An electron in a spherical shell with a metal core: local-energy bounds

In effective atomic units, H = −½∇² − 0.5/(r² − 1) acts in the 3D continuum region 1 < r < 4, with ψ = 0 on both walls. The potential is the attraction to the electron's image in a grounded metal core. Bound E, the lowest level with ℓ = 0, from both sides. Levels are counted within that sector.

Bounds are rounded outwards (lower ones down, upper ones up). Gaps come from the printed numbers.

Put r = 1 + 3x and write the radial function as f(x)/r. On 0 < x < 1,
  Hf = [−(2x + 3x²)f″ − 3f]/(36x + 54x²).
The boundary conditions are f(0) = 0 and f(1) = 0. If f > 0 inside, E lies between the extremes of the local energy e = Hf/f (Barta). For e to stay finite, f needs f″(0) = −(3/2)f′(0) and f″(1) = 0.

Degree 4 allows:
  f = x(1 − x)(4 + x − 2x²) = 4x − 3x² − 3x³ + 2x⁴,
  f′ = 4 − 6x − 9x² + 8x³,
  f″ = −6 − 18x + 24x²,
  (36x + 54x²)·Hf = 63x² + 15x³ − 78x⁴,
  e = (21 + 26x)/(48 + 84x − 6x² − 36x³).
Expand both polynomials in x^j(1 − x)^(3 − j):
j | numerator | denominator | ratio
0 | 21 | 48 | 0.438
1 | 89 | 228 | 0.390
2 | 115 | 306 | 0.376
3 | 47 | 90 | 0.522
The denominators are positive, so f has no other zero and e is a weighted mean of the ratios. Rows 2 and 3, rounded outwards, prove 0.375 ≤ E ≤ 0.523.

Degree 7 does better:
  f = x(1 − x)(124 + 31x − 53x² − 37x³ + 29x⁴ − 4x⁵) = 124x − 93x² − 84x³ + 16x⁴ + 66x⁵ − 33x⁶ + 4x⁷,
  f′ = 124 − 186x − 252x² + 64x³ + 330x⁴ − 198x⁵ + 28x⁶,
  f″ = −186 − 504x + 192x² + 1320x³ − 990x⁴ + 168x⁵,
  (36x + 54x²)·Hf = 1845x² + 1380x³ − 3264x⁴ − 2178x⁵ + 2733x⁶ − 516x⁷,
  e = (615 + 1075x − 13x² − 739x³ + 172x⁴)/(1488 + 2604x − 78x² − 1398x³ − 318x⁴ + 474x⁵ − 72x⁶).
Expand both polynomials in x^j(1 − x)^(6 − j):
j | numerator | denominator | ratio
0 | 615 | 1488 | 0.41331
1 | 4765 | 11532 | 0.41320
2 | 14587 | 35262 | 0.41367
3 | 22259 | 54090 | 0.41152
4 | 17852 | 43380 | 0.41153
5 | 7140 | 17280 | 0.41319
6 | 1110 | 2700 | 0.41111
Rows 6 and 2, rounded outwards, prove 0.41111 ≤ E ≤ 0.41368.

The next level in the sector is Δ ≈ 1.59 higher. Polynomials fitted to flatten e about a numerical solution's energy, checked exactly, give:
degree | lower | upper | gap/Δ | seconds
6 | 0.4097 | 0.4154 | 0.0036 | 0.007
8 | 0.41239 | 0.41253 | 8.8e-5 | 0.009
10 | 0.4124520 | 0.4124612 | 5.8e-6 | 0.01
12 | 0.41245627 | 0.41245676 | 3.1e-7 | 0.02

At E ≈ 0.412457 the eigenfunction's series begins x − 0.75x² − 0.675x³ + 0.126x⁴ + 0.545x⁵, and f/124 begins x − 0.75x² − 0.677x³ + 0.129x⁴ + 0.532x⁵. The printed f of degree 7 has ⟨r⟩ ≈ 2.439, against 2.439 for the eigenfunction (both uncertified). Its bounds are 0.0016 Δ apart, while its mean energy is only 4.7e-8 Δ above E (from unrounded values).

The sector's lowest level of H + gr² is concave in g, with slope ⟨r²⟩. Local-energy bounds put it above 0.4187026 at g = 0.001, above 0.4062011 at g = −0.001 and below 0.4124566 at g = 0. The two chords give 6.2460 ≤ ⟨r²⟩ ≤ 6.2555.